Forces and potentials from energy bounds for ¹Σ⁺ and ³Σ⁺ in BeH₂⁴⁺ (line with spacings R and 3R/2, R = 1.25 bohr)

Two electrons move in the continuum around fixed nuclei: Be, H(1) and H(2) lie on a line in that order, with spacings R and 3R/2, where R = 1.25. In atomic units Ĥ = h₁ + h₂ + 1/r₁₂, with h = −∇²/2 − 4/r_Be − 1/r_H(1) − 1/r_H(2). Energies omit the nuclear repulsion, 4/1.25 + 1/1.875 + 4/3.125 ≈ 5.013. The point group is C∞v, of whose rotations about the z axis only multiples of 45° are used to sort the states. In each of the sectors ¹Σ⁺ (totally symmetric) and ³Σ⁺, the levels are E₀ ≤ E₁ ≤ …, with each multiplet counted once. What does an enclosure of E₀ prove about the exact state?

Bounds are rounded outwards (lower ones and ρ down, upper ones up), and the factor 2λ + 2c − s is rounded up. Relative widths come from the printed numbers.

Certified lower bounds on the levels of h include −9.128 (1σ), −3.717 (2σ), −2.754 (3σ) and −2.307 (4σ). Their sums bound the levels of Ĥ, as the repulsion is positive. Bazley's projection, 1/r₁₂ ≥ (Q r₁₂ Q)⁻¹ with Q spanned by the pairs of 46 orbitals, restores part of it:

sector | some low configurations without repulsion | Bazley's E₀ ≥ | Bazley's E₁ ≥
¹Σ⁺ | (1σ)² −18.256, 1σ 2σ −12.845, 1σ 3σ −11.882 | −16.065 | −11.945
³Σ⁺ | 1σ 2σ −12.845, 1σ 3σ −11.882, 1σ 4σ −11.435 | −12.037 | −11.099

A normalized ψ of K correlated Gaussians has λ = ⟨Ĥ⟩ and r = (Ĥ − λ)ψ. Even with half its kinetic energy, h is certified to stay above −18.5. So with T the electrons' kinetic energy and any s > 0, Ĥ + c ≥ (T + s)/2 for c = 37 + s/2. Given ρ ≤ E₁ and μ ≥ ⟨r|(Ĥ + c)⁻¹|r⟩, the weighted Temple inequality bounds λ − E₀ by ε = μ(ρ + c)/(ρ − λ). Where Bazley's bound on E₀ is closer, ε is the distance to that. The part χ of ψ orthogonal to the exact state lies above ρ and has ⟨χ|Ĥ − E₀|χ⟩ ≤ ε, so ‖χ‖² ≤ b = ε/(ρ − λ) and ⟨χ|T|χ⟩ ≤ τ = 2ε + (2λ + 2c − s)b. By hydrogen's inequality ⟨χ|1/r|χ⟩ ≤ ‖χ‖‖∇χ‖, its 1/r₁₂ is at most √(bτ), and its Σ1/r over both electrons twice that. For an operator A ≥ 0, √⟨A⟩ obeys the triangle inequality, so the exact mean lies between the two values (√⟨ψ|A|ψ⟩ ± √⟨χ|A|χ⟩)², once the larger is divided by 1 − b. Each step is rounded outwards, with μ covering the rounding of λ, and each ± has one more unit in its last digit for the rounding of the root before it.

¹Σ⁺ has ρ = −11.945, s = 10 and c = 42. Some smaller bases give:

K | λ | μ | ε | b | τ | √(T in ψ) ± √τ | exact T
16 | −15.9105 | 0.00433 | 0.0329 | 0.00830 | 0.416 | 3.689 ± 0.646 | [9.2, 19.0]
32 | −15.91219 | 0.000364 | 0.00276 | 0.000696 | 0.0349 | 3.689 ± 0.188 | [12.2, 15.1]
64 | −15.912333 | 2.40×10⁻⁵ | 0.000182 | 4.59×10⁻⁵ | 0.00231 | 3.6893 ± 0.0482 | [13.25, 13.97]

At K = 128 (8.1 s), λ = −15.9123414 and μ = 1.95×10⁻⁶. Rounding up, ε = 0.0000148, b = 0.0000148/3.9673414 = 3.74×10⁻⁶, τ = 2·0.0000148 + 42.18·3.74×10⁻⁶ = 0.000188 and √(bτ) = 2.66×10⁻⁵.

A | mean in ψ | its root ± √(bound in χ) | exact mean | relative width
T | 13.61065 | 3.6893 ± 0.0139 | [13.50, 13.72] | 1.6%
1/r₁₂ | 2.183738 | 1.47775 ± 0.00517 | [2.168, 2.200] | 1.5%
Σ1/r_Be | 7.357249 | 2.71242 ± 0.00731 | [7.317, 7.397] | 1.1%
Σ1/r_H(1) | 1.632980 | 1.27788 ± 0.00731 | [1.614, 1.652] | 2.3%
Σ1/r_H(2) | 0.644752 | 0.80296 ± 0.00731 | [0.633, 0.657] | 3.7%

³Σ⁺ has ρ = −11.099, s = 10 and c = 42. Some smaller bases give:

K | λ | μ | ε | b | τ | √(T in ψ) ± √τ | exact T
32 | −12.0272 | 0.00396 | 0.0098 | 0.0106 | 0.550 | 3.128 ± 0.743 | [5.6, 15.2]
64 | −12.0288 | 0.000397 | 0.0082 | 0.00882 | 0.457 | 3.128 ± 0.678 | [6.0, 14.7]
128 | −12.02904 | 3.12×10⁻⁵ | 0.00104 | 0.00112 | 0.0581 | 3.128 ± 0.243 | [8.3, 11.4]

At K = 256 (28 s), λ = −12.029056 and μ = 4.66×10⁻⁶. Rounding up, ε = 0.000155, b = 0.000155/0.930056 = 0.000167, τ = 2·0.000155 + 49.95·0.000167 = 0.00866 and √(bτ) = 0.00121.

A | mean in ψ | its root ± √(bound in χ) | exact mean | relative width
T | 9.78516 | 3.1281 ± 0.0932 | [9.2, 10.4] | 12%
1/r₁₂ | 0.76403 | 0.8741 ± 0.0349 | [0.70, 0.83] | 17%
Σ1/r_Be | 4.86363 | 2.2054 ± 0.0493 | [4.64, 5.09] | 9.3%
Σ1/r_H(1) | 2.28325 | 1.5110 ± 0.0493 | [2.13, 2.44] | 14%
Σ1/r_H(2) | 0.84050 | 0.9168 ± 0.0493 | [0.75, 0.94] | 23%

The total energy E is E₀ ∈ [λ − ε, λ] plus the centres' own [5.0133, 5.0134]. The virial theorem gives the force on a uniform stretch, −R dE/dR = E + ⟨T⟩:

state | E | E + ⟨T⟩ | dE/dR | the frame tends to
¹Σ⁺ | [−10.8991, −10.8989] | [2.6009, 2.8211] | [−2.26, −2.08] | expand
³Σ⁺ | [−7.0160, −7.0156] | [2.1840, 3.3844] | [−2.71, −1.74] | expand

The exact means are ordered as follows.
T: ³Σ⁺ < ¹Σ⁺
1/r₁₂: ³Σ⁺ < ¹Σ⁺
Σ1/r_Be: ³Σ⁺ < ¹Σ⁺
Σ1/r_H(1): ¹Σ⁺ < ³Σ⁺
Σ1/r_H(2): ¹Σ⁺ < ³Σ⁺